A correlation in the repulsive lattice gas on a three-dimensional net with coordination 2 and 5

The infinite net has sites A, B and C in each cell (x,y,z). The bonds are A–A(1,0,0), A–B(0,−1,0), A–C, A–C(0,0,−1), B–C, C–C(1,0,0) and their translates, where a bare letter means cell 0. Each site holds n = 0 or 1 particles. The Boltzmann weight has a factor (1/3)^(nᵢnⱼ) for each bond and 5^nᵢ for each site. Bound ⟨nᵢnⱼ⟩ on sites A and B(0,−1,0), averaged over the lattice's symmetries, in any periodic Gibbs state.

Bounds are rounded outwards (lower ones down, upper ones up), and the gaps between them come from the printed numbers.

Averaging over lattice symmetries keeps a state Gibbs. In a Gibbs state any finite set of free sites has Boltzmann probabilities given its boundary (the Dobrushin–Lanford–Ruelle equations), but the boundary's distribution is unknown. So any quantity's average lies between its least and greatest conditional mean, and terms that average to zero by symmetry may be added to it first. The tables give these conditional means, with one boundary state for each distinct row of means, and in each ⟨X⟩ is the wanted average.

Let site 0 = B be free, with the boundary 1 = A(0,1,0), 2 = C. Take X = (n₀n₁ + n₀n₂)/2.
boundary | odds 0:1 | X
00 | 1:5 | 0
01 | 3:5 | 5/16
11 | 9:5 | 5/14
X is least at 00, so ⟨X⟩ ≥ 0. X is greatest at 11, so ⟨X⟩ ≤ 5/14.

Let sites 0 = B(0,−1,0) and 1 = A be free, with the boundary 2 = C(0,−1,0), 3 = A(1,0,0), 4 = A(−1,0,0), 5 = C, 6 = C(0,0,−1). Take X = n₀n₁, Y = n₁ and V = (n₂ + n₃ + n₄ + n₅ + n₆)/5. By symmetry ⟨Y⟩ = ⟨V⟩.
boundary | odds 00:01:10:11 | X | Y | V | X − (7/34)(Y − V) | X − (18/71)(Y − V)
00000 | 3:15:15:25 | 25/58 | 20/29 | 0 | 0.289 | 0.256
00001 | 9:15:45:25 | 25/94 | 20/47 | 1/5 | 0.220 | 0.209
00011 | 27:15:135:25 | 25/202 | 20/101 | 2/5 | 0.165 | 0.175
00111 | 81:15:405:25 | 25/526 | 20/263 | 3/5 | 0.155 | 0.180
01111 | 243:15:1215:25 | 25/1498 | 20/749 | 4/5 | 0.176 | 0.213
10000 | 9:45:15:25 | 25/94 | 35/47 | 1/5 | 1229/7990 | 0.128
10001 | 27:45:45:25 | 25/142 | 35/71 | 2/5 | 0.157 | 0.152
10011 | 81:45:135:25 | 25/286 | 35/143 | 3/5 | 0.161 | 0.177
10111 | 243:45:405:25 | 25/718 | 35/359 | 4/5 | 0.179 | 0.213
11111 | 729:45:1215:25 | 25/2014 | 35/1007 | 1 | 0.211 | 0.25712
X − (7/34)(Y − V) is least at 10000, so ⟨X⟩ ≥ 1229/7990. X − (18/71)(Y − V) is greatest at 11111, so ⟨X⟩ ≤ 0.2572.

Using every such identity gives a linear program for the boundary states' probabilities. Each row below adds one set of free sites, which replaces any that it contains. Gaps are relative to |⟨nᵢnⱼ⟩|, which is 0.192 at the last row's midpoint.
region added | unknowns | ⟨nᵢnⱼ⟩ ≥ | ⟨nᵢnⱼ⟩ ≤ | gap | time
each single site | 21 | 0.127 | 0.261 | 70% | 0.01 s
B(0,−1,0), A | 18 | 0.158 | 0.257 | 52% | 0.01 s
A, A(1,0,0) | 106 | 0.164 | 0.232 | 35% | 0.03 s
C(0,0,−1), A | 194 | 0.165 | 0.227 | 32% | 0.06 s
B(0,−1,0), C(0,−1,0), A | 234 | 0.176 | 0.216 | 21% | 0.07 s
B(0,−1,0), A, A(1,0,0) | 306 | 0.176 | 0.214 | 20% | 0.1 s
B(0,−1,0), B(1,−1,0), A, A(1,0,0) | 234 | 0.176 | 0.214 | 20% | 0.09 s
B(0,−1,0), C(0,−1,0), B(1,−1,0), A, A(1,0,0) | 664 | 0.180 | 0.211 | 16% | 1 s
B(0,0,−1), C(0,0,−1), B(0,−1,0), B(1,−1,0), A, A(1,0,0) | 1,600 | 0.181 | 0.204 | 12% | 12 s
B(0,−1,0), B(1,−1,0), C(1,−1,0), B(2,−1,0), A, A(1,0,0), A(2,0,0) | 2,192 | 0.181 | 0.203 | 11% | 27 s

In row 7, the range is [0.032, 0.341] from one region and its own symmetries alone, [0.171, 0.231] with identities between single sites and [0.175, 0.216] with those between pairs. With the weight (1/3)^(nᵢnⱼ) changed to w^(nᵢnⱼ), row 7 gives [0.049, 0.104] at w = 1/8, [0.092, 0.149] at w = 1/5, [0.290, 0.303] at w = 1/2 and [0.420, 0.423] at w = 2/3.